Weighted Anderson clusters for the spin-(3/2, 1) Heisenberg bond-alternating chain with biquadratic exchange

Each cell n ∈ ℤ has spins aₙ and bₙ of lengths 3/2 and 1 (ħ = 1), and

H = Σₙ [−aₙ·bₙ + 1.5 bₙ·aₙ₊₁ − 0.1 (aₙ·bₙ)² + 0.15 (bₙ·aₙ₊₁)²].

Bound the ground-state energy per cell, e, by sharing each coupling among its copies in a finite cluster, equally and then optimally.

Gaps come from the printed, rounded bounds.

If the translates of K add up to H, then e is at least K's lowest level. All bounds are verified and rounded outwards. On the consecutive sites b₁, a₂, b₂, equal shares give

K = −a₂·b₂ + (3/2) b₁·a₂ − (1/10) (a₂·b₂)² + (3/20) (b₁·a₂)².

For total spin 3/2, with b₁ + a₂ of length ½, 3/2 or 5/2, the matrix is [[−185/48, −101√2/120, −√3/20], [−101√2/120, −259/300, −43√6/200], [−√3/20, −43√6/200, 1677/400]]. The sectors of K begin at −1.617 for total spin ½ (2 multiplets), −4.278 for 3/2 (3), −2.8125 for 5/2 (2) and 0.8625 for 7/2 (1). So e ≥ −4.278.

On the consecutive sites a₁, b₁, a₂, b₂, a₃ (written a₁…a₃), equal shares give

K = −(1/2) (a₁·b₁ + a₂·b₂) + (3/4) (b₁·a₂ + b₂·a₃) − (1/20) [(a₁·b₁)² + (a₂·b₂)²] + (3/40) [(b₁·a₂)² + (b₂·a₃)²].

The lowest sectors of K begin at −3.900 for total spin ½ (15 multiplets), −4.1552 for 3/2 (24), −3.819 for 5/2 (24) and −3.269 for 7/2 (18). So e ≥ −4.156.

The lowest multiplet has ⟨a₁·b₁⟩ = 1.41 and ⟨a₂·b₂⟩ = 1.30; ⟨b₁·a₂⟩ = −2.20 and ⟨b₂·a₃⟩ = −2.33; ⟨(a₁·b₁)²⟩ = 2.208 and ⟨(a₂·b₂)²⟩ = 2.179; ⟨(b₁·a₂)²⟩ = 5.25 and ⟨(b₂·a₃)²⟩ = 5.68. To first order, moving part of a positive coupling to a copy with a higher mean, or of a negative coupling to a copy with a lower mean, raises the level, though the joint optimum need not follow this for every copy. Optimizing and rounding gives

K = −0.4 a₁·b₁ − 0.6 a₂·b₂ + b₁·a₂ + 0.5 b₂·a₃ − 0.1 (a₂·b₂)² + 0.1 (b₁·a₂)² + 0.05 (b₂·a₃)².

The lowest sectors of K begin at −3.929 for total spin ½, −4.1403 for 3/2, −3.831 for 5/2 and −3.333 for 7/2. So e ≥ −4.141. This cluster's −4.140 in the table below uses the shares before rounding.

Matrix-product states of bond dimension χ give e ≤ −3.915 (χ = 2), −4.032 (χ = 4), −4.053 (χ = 8), −4.059 (χ = 16) and −4.060 (χ = 32 to 48). For 7 of the 12 clusters tried, picked by their results, the table has the lower bound with equal shares, that level's total spin, and the bound with optimized shares. A gap is the distance to −4.060 as a fraction of that bound's depth below the infinite-temperature energy of 0.125.

cluster | spins | states | equal shares | total spin | gap | optimized | gap | time
b₁a₂b₂ | 3 | 36 | −4.278 | 3/2 | 5.2% | −4.278 | 5.2% | 0.01 s
a₁…b₂ | 4 | 144 | −4.278 | 0 | 5.2% | −4.278 | 5.2% | 0.02 s
a₁…a₃ | 5 | 576 | −4.156 | 3/2 | 2.3% | −4.140 | 1.9% | 0.1 s
a₁…b₃ | 6 | 1728 | −4.136 | 5/2 | 1.8% | −4.118 | 1.4% | 0.2 s
a₁…a₄ | 7 | 6912 | −4.137 | 1 | 1.8% | −4.109 | 1.2% | 1 s
a₁…b₄ | 8 | 20736 | −4.137 | 0 | 1.8% | −4.109 | 1.2% | 8 s
b₁…a₅ | 8 | 20736 | −4.155 | 0 | 2.3% | −4.109 | 1.2% | 7 s

So −4.109 ≤ e ≤ −4.060. The lower bound comes from the row a₁…b₄, whose shares are listed below. On a₁…b₃ optimizing gains 0.018. With the rest kept equal, reweighting aₙ·bₙ alone recovers 99% of the unrounded gain; bₙ·aₙ₊₁ alone, 0.4%; (aₙ·bₙ)² alone, 22%; (bₙ·aₙ₊₁)² alone, 0.4% (separate gains need not add up).

On a₁…b₄, the rounded shares below, listed from left to right, prove e ≥ −4.109. At the optimum, some state of the lowest level gives all copies of a term one mean. The means are uncertified.

term | copies' means at equal shares | new shares | common mean at the optimum | trial state
aₙ·bₙ | 1.39, 1.24, 1.28, 1.42 | −0.12, −0.42, −0.38, −0.08 | 1.330 | 1.304
bₙ·aₙ₊₁ | −2.28, −2.26, −2.27 | 0.37, 0.73, 0.4 | −2.247 | −2.226
(aₙ·bₙ)² | 2.20, 2.17, 2.17, 2.21 | −0.01, −0.03, −0.04, −0.02 | 2.184 | 2.179
(bₙ·aₙ₊₁)² | 5.50, 5.43, 5.46 | 0.04, 0.07, 0.04 | 5.397 | 5.334

Periodic rings have the uncertified energies per cell −4.2778 for 2 cells (below [−4.109, −4.060]), −3.7791 for 3 (above) and −4.1066 for 4 (inside).

With coupling J on (bₙ·aₙ₊₁)², the cluster a₁…a₃ has these rounded best shares. The upper bounds use χ ≤ 16.

J | equal-share bound | shares of aₙ·bₙ | bₙ·aₙ₊₁ | (aₙ·bₙ)² | (bₙ·aₙ₊₁)² | e ≥ | e ≤
0.075 | −4.571 | −0.4, −0.6 | 1, 0.5 | −0.05, −0.05 | 0.05, 0.025 | −4.553 | −4.465
0.225 | −3.751 | −0.4, −0.6 | 0.95, 0.55 | 0, −0.1 | 0.15, 0.075 | −3.740 | −3.666
0.3 | −3.361 | −0.46, −0.54 | 0.94, 0.56 | 0.12, −0.22 | 0.18, 0.12 | −3.353 | −3.289
0.45 | −2.634 | −0.22, −0.78 | 0.79, 0.71 | −0.12, 0.02 | 0.23, 0.22 | −2.630 | −2.592